A renormalized lower bound for the spin-1 XX chain

Each site n ∈ ℤ has a spin Sₙ of length 1 (ħ = 1), and

H = Σₙ [−(SˣₙSˣₙ₊₁ + SʸₙSʸₙ₊₁)].

Bound the ground-state energy per site, e, by consistent marginals that a matrix-product tensor compresses.

Bounds are rounded outwards (lower ones down, upper ones up). Gaps come from the printed numbers.

Take the matrix-product state with A(+) = [[−9, 7], [−7, 0]], A(0) = [[15, 0], [0, 8]] and A(−) = [[−9, −7], [7, 0]]. On the entries 11, 12, 22 of a symmetric M, its transfer map M → ΣAMAᵀ is [[387, 0, 98], [0, 22, 0], [98, 0, 64]], with leading eigenvalue 414.41. Contracting with the fixed point [[0.781, 0], [0, 0.219]] (shown rounded) on both sides gives ⟨SˣₙSˣₙ₊₁ + SʸₙSʸₙ₊₁⟩ = 1.1019, so e ≤ −1.1019. Bond dimension χ = 48 gives e ≤ −1.1161. The best product state found has −1.0000, which puts the correlation energy at about 0.1161. Gaps to −1.1161, in brackets below, are fractions of that.

Minimizing the energy over density matrices of a window whose left and right marginals agree gives e ≥ −1.415 on 2 sites (257%), −1.216 on 3 (86%), −1.173 on 4 (49%) and −1.152 on 5 (31%), the last in 0.4 s.

Beyond four sites, keep only ω = (1⊗W⊗1)ρ(1⊗W⊗1)ᵀ, of side 9χ², where W sends the inner spins to the product of their matrices: ++ → [[32, −63], [63, −49]], +0 → [[−135, 56], [−105, 0]], +− → [[130, 63], [63, 49]], 0+ → [[−135, 105], [−56, 0]], 00 → [[225, 0], [0, 64]], 0− → [[−135, −105], [56, 0]], −+ → [[130, −63], [−63, 49]], −0 → [[−135, −56], [105, 0]], −− → [[32, 63], [−63, −49]], and so on. If R and L multiply in one more spin's matrix on the right and on the left, the next length's ω′ ⪰ 0 has tr_right ω′ = (1⊗R)ω(1⊗R)ᵀ and tr_left ω′ = (L⊗1)ω(L⊗1)ᵀ. The state is also averaged over rotations about z and the rotation by π about x, which the four-site ρ must respect. The true state meets all these conditions whatever the tensor, so each entry below is a lower bound on e. A column ends when it stalls, closes the gap or grows costly.

sites | side of ρ | the tensor above | a χ = 3 tensor with energy −1.1124
6 | 729 | −1.141 (21%), 0.4 s | −1.141 (21%), 1 s
8 | 6561 | −1.132 (14%), 0.5 s | −1.130 (12%), 4 s
12 | 3¹² | −1.128 (10%), 0.8 s | −1.1230 (5.9%), 9 s
16 | 3¹⁶ | −1.127 (9.4%), 0.6 s | −1.1210 (4.2%), 13 s
24 | 3²⁴ | −1.1260 (8.5%), 2 s | −1.1200 (3.4%), 24 s
32 | 3³² | −1.1260 (8.5%), 2 s | not run

Compression leaves a gap of 0.0039 at best in this table, 9.2 times smaller than the 0.0359 of five full sites. A random χ = 2 tensor gives −1.142 (22%) on 12 sites. Altogether −1.1200 ≤ e ≤ −1.1161. The lower bound comes from the table's entry for 24 sites and χ = 3, and the upper from the state with χ = 48, by separate certificates that are not printed.

uncertified mean | optimum on 24 sites, χ = 3 | a trial state of large χ
SˣₙSˣₙ₊₁ + SʸₙSʸₙ₊₁ | 1.1199 | 1.1162